Tangent bounds for a 3D quantum dot with 18 electrons (9 up, 9 down) at coupling 2

In the 3D continuum and in oscillator units, 18 electrons (9 up, 9 down) have H = Σ (pᵢ² + rᵢ²)/2 + Σ 2/rᵢⱼ, with 153 pairs. Bound the lowest energy E.

Final and intermediate bounds are rounded outwards (lower ones down, upper ones up), with their coefficients rounded in the safe direction. Gaps come from the printed bounds.

1. No repulsion. The shells hold 1, 3, 5 up and 1, 3, 5 down, with 26 quanta in all, so E ≥ 26 + 27 = 53.

2. One tangent. 1/r is convex in r², so 1/r ≥ 3/(2d) − r²/(2d³) for any d > 0, which leaves a solvable oscillator. The sum of rᵢⱼ² is the particle number times the sum of squared distances from the centre of mass, so only the relative modes soften, to a frequency Ω. Here Ω² = 1 − 36/d³ and the constant is 459/d. Filling shells, the relative modes give at least (103/2)Ω. At and near the optimized d:
d = 3.6: Ω = √(1 − 36/3.6³) ≥ 0.4779 and E ≥ 3/2 + (103/2)·0.4779 + 459/3.6 ≥ 153.6
d = 4.5: Ω = √(1 − 36/4.5³) ≥ 0.7777 and E ≥ 3/2 + (103/2)·0.7777 + 459/4.5 ≥ 143.5

3. Onsager's smearing. Smear each electron over a ball of radius 0.38R, which can only lower the repulsion, and add an opposite ball of charge 18 and radius R at their centre of mass. The field's energy is positive, a ball's own is 0.6Q²/radius, and the big one's potential at a distance s is at least 18(3R² − s²)/(2R³). So Σ 1/rᵢⱼ ≥ C/R − Σ rᵢⱼ²/(2R³), with C = 1.5·18² − 0.3·18²·0.38² − 0.6·18² − 0.6·18/0.38 ≥ 249.1, where step 2 had 229.5.
R = 3.6: Ω = √(1 − 36/3.6³) ≥ 0.4779 and E ≥ 3/2 + (103/2)·0.4779 + 498.2/3.6 ≥ 164.5

4. A determinant. Fill the unit oscillator's orbitals, labelled by Cartesian quanta: (0,0,0) (1,0,0) (0,1,0) (0,0,1) (2,0,0) (1,1,0) (1,0,1) (0,1,1) (0,0,2) for spin up; (0,0,0) (1,0,0) (0,1,0) (0,0,1) (2,0,0) (1,1,0) (1,0,1) (0,2,0) (0,1,1) for spin down. The pair distribution follows from the form factors ⟨a|e^(ik·r)|b⟩, quoted without e^(−x/2), where x = k²/2. Each mode contributes the Laguerre polynomial Lₙ(y) on the diagonal, and the squared modulus (m!/n!)y^(n−m)[Lₘ^(n−m)(y)]² between m < n quanta, with y half the square of that component of k.
Averaged over directions, the square of the diagonal form factors' sum is 324 − 312x + 1564x²/15 − 1472x³/105 + 208x⁴/315.
Exchange removes the sum of all squared moduli, 9 + 61x²/15 − 24x³/35 + 8x⁴/45 (spin up) and 9 + 61x²/15 − 24x³/35 + 8x⁴/45 (spin down).
Halving the rest, Σ⟨e^(ik·rᵢⱼ)⟩ = (153 − 156x + 721x²/15 − 664x³/105 + 16x⁴/105)e^(−x). By Fourier transformation, xʲe^(−x) adds to ⟨rˢ⟩ the Gaussian's value times (−s/2)(1 − s/2)…(j − 1 − s/2).
In Σ⟨1/rᵢⱼ⟩ the powers of x count as 1, 1/2, 3/4, 15/8, … times √(2/π), which gives (153 − 78 + 36.05 − 83/7 + 1)·√(2/π) ≤ 79.943.
No particle can lose a quantum, so the centre of mass is in its ground state, and the relative motion has the oscillator energy 26 + 51/2 = 103/2, half of it kinetic.

5. The upper bound. Stretching only the relative coordinates by t gives ⟨H⟩ ≤ 3/2 + 103/(4t²) + 103t²/4 + 159.89/t. At t = 1.55, E ≤ 177.3.

Result: 164.5 ≤ E ≤ 177.3. Relative to the trial energy's rise above step 1, 124.3, the gaps are 19.1% (one tangent) and 10.3% (Onsager). The trial state's pairs have an rms distance of 1.55·√(18·(103/2)/153) ≈ 3.82 and a mean 1/r of 0.337, where step 2's tangent at d = 3.6 credits them with 0.260.

The smearing and the same determinant at other couplings, with gaps relative to the upper bound's rise above 53:
Coupling 0.4: 79.426 ≤ 3/2 + (103/2)·√(1 − 7.2/2.66³) + 99.64/2.66 ≤ E ≤ 3/2 + (103/4)(1.14² + 1/1.14²) + 31.9772/1.14 ≤ 82.829, a gap of 11.4%
Coupling 1.2: 125.02 ≤ 3/2 + (103/2)·√(1 − 21.6/3.16³) + 298.92/3.16 ≤ E ≤ 3/2 + (103/4)(1.37² + 1/1.37²) + 95.9316/1.37 ≤ 133.58, a gap of 10.6%
Coupling 3: 208.81 ≤ 3/2 + (103/2)·√(1 − 54/3.96³) + 747.3/3.96 ≤ E ≤ 3/2 + (103/4)(1.74² + 1/1.74²) + 239.829/1.74 ≤ 225.80, a gap of 9.8%
Coupling 5: 286.39 ≤ 3/2 + (103/2)·√(1 − 90/4.6³) + 1245.5/4.6 ≤ E ≤ 3/2 + (103/4)(2² + 1/2²) + 399.715/2 ≤ 310.80, a gap of 9.5%
Coupling 10: 447.1 ≤ 3/2 + (103/2)·√(1 − 180/5.7³) + 2491/5.7 ≤ E ≤ 3/2 + (103/4)(2.5² + 1/2.5²) + 799.43/2.5 ≤ 486.4, a gap of 9.1%

Second case. 18 electrons (9 up, 9 down) have H = Σ (pᵢ² + rᵢ²)/2 + Σ 1/(4rᵢⱼ), with 153 pairs.

1. No repulsion. As in the last case.

2. One tangent. Here Ω² = 1 − 4.5/d³ and the constant is 57.375/d. Filling shells, the relative modes give at least (103/2)Ω. At and near the optimized d:
d = 2.4: Ω = √(1 − 4.5/2.4³) ≥ 0.8212 and E ≥ 3/2 + (103/2)·0.8212 + 57.375/2.4 ≥ 67.69
d = 2.6: Ω = √(1 − 4.5/2.6³) ≥ 0.8625 and E ≥ 3/2 + (103/2)·0.8625 + 57.375/2.6 ≥ 67.98
d = 3.3: Ω = √(1 − 4.5/3.3³) ≥ 0.9352 and E ≥ 3/2 + (103/2)·0.9352 + 57.375/3.3 ≥ 67.04

3. Onsager's smearing. Smear each electron over a ball of radius 0.38R, which can only lower the repulsion, and add an opposite ball of charge 18 and radius R at their centre of mass. The field's energy is positive, a ball's own is 0.6Q²/radius, and the big one's potential at a distance s is at least 18(3R² − s²)/(2R³). So Σ 1/rᵢⱼ ≥ C/R − Σ rᵢⱼ²/(2R³), with C = 1.5·18² − 0.3·18²·0.38² − 0.6·18² − 0.6·18/0.38 ≥ 249.1, where step 2 had 229.5.
R = 2.6: Ω = √(1 − 4.5/2.6³) ≥ 0.8625 and E ≥ 3/2 + (103/2)·0.8625 + 62.275/2.6 ≥ 69.87

4. A determinant. As in the last case.

5. The upper bound. Stretching only the relative coordinates by t gives ⟨H⟩ ≤ 3/2 + 103/(4t²) + 103t²/4 + 19.986/t. At t = 1.1, E ≤ 72.11.

Result: 69.87 ≤ E ≤ 72.11. Relative to the trial energy's rise above step 1, 19.11, the gaps are 21.6% (one tangent) and 11.7% (Onsager). The trial state's pairs have an rms distance of 1.1·√(18·(103/2)/153) ≈ 2.71 and a mean 1/r of 0.475, where step 2's tangent at d = 2.6 credits them with 0.368.

The smearing and the same determinant at other couplings, with gaps relative to the upper bound's rise above 53:
Coupling 0.05: 56.4849 ≤ 3/2 + (103/2)·√(1 − 0.9/2.4³) + 12.455/2.4 ≤ E ≤ 3/2 + (103/4)(1.02² + 1/1.02²) + 3.99715/1.02 ≤ 56.9592, a gap of 12.0%
Coupling 0.15: 63.285 ≤ 3/2 + (103/2)·√(1 − 2.7/2.5³) + 37.365/2.5 ≤ E ≤ 3/2 + (103/4)(1.06² + 1/1.06²) + 11.99145/1.06 ≤ 64.663, a gap of 11.8%
Coupling 0.375: 77.862 ≤ 3/2 + (103/2)·√(1 − 6.75/2.65³) + 93.4125/2.65 ≤ E ≤ 3/2 + (103/4)(1.14² + 1/1.14²) + 29.978625/1.14 ≤ 81.076, a gap of 11.4%
Coupling 0.625: 93.061 ≤ 3/2 + (103/2)·√(1 − 11.25/2.8³) + 155.6875/2.8 ≤ E ≤ 3/2 + (103/4)(1.21² + 1/1.21²) + 49.964375/1.21 ≤ 98.082, a gap of 11.1%
Coupling 1.25: 127.63 ≤ 3/2 + (103/2)·√(1 − 22.5/3.2³) + 311.375/3.2 ≤ E ≤ 3/2 + (103/4)(1.4² + 1/1.4²) + 99.92875/1.4 ≤ 136.49, a gap of 10.6%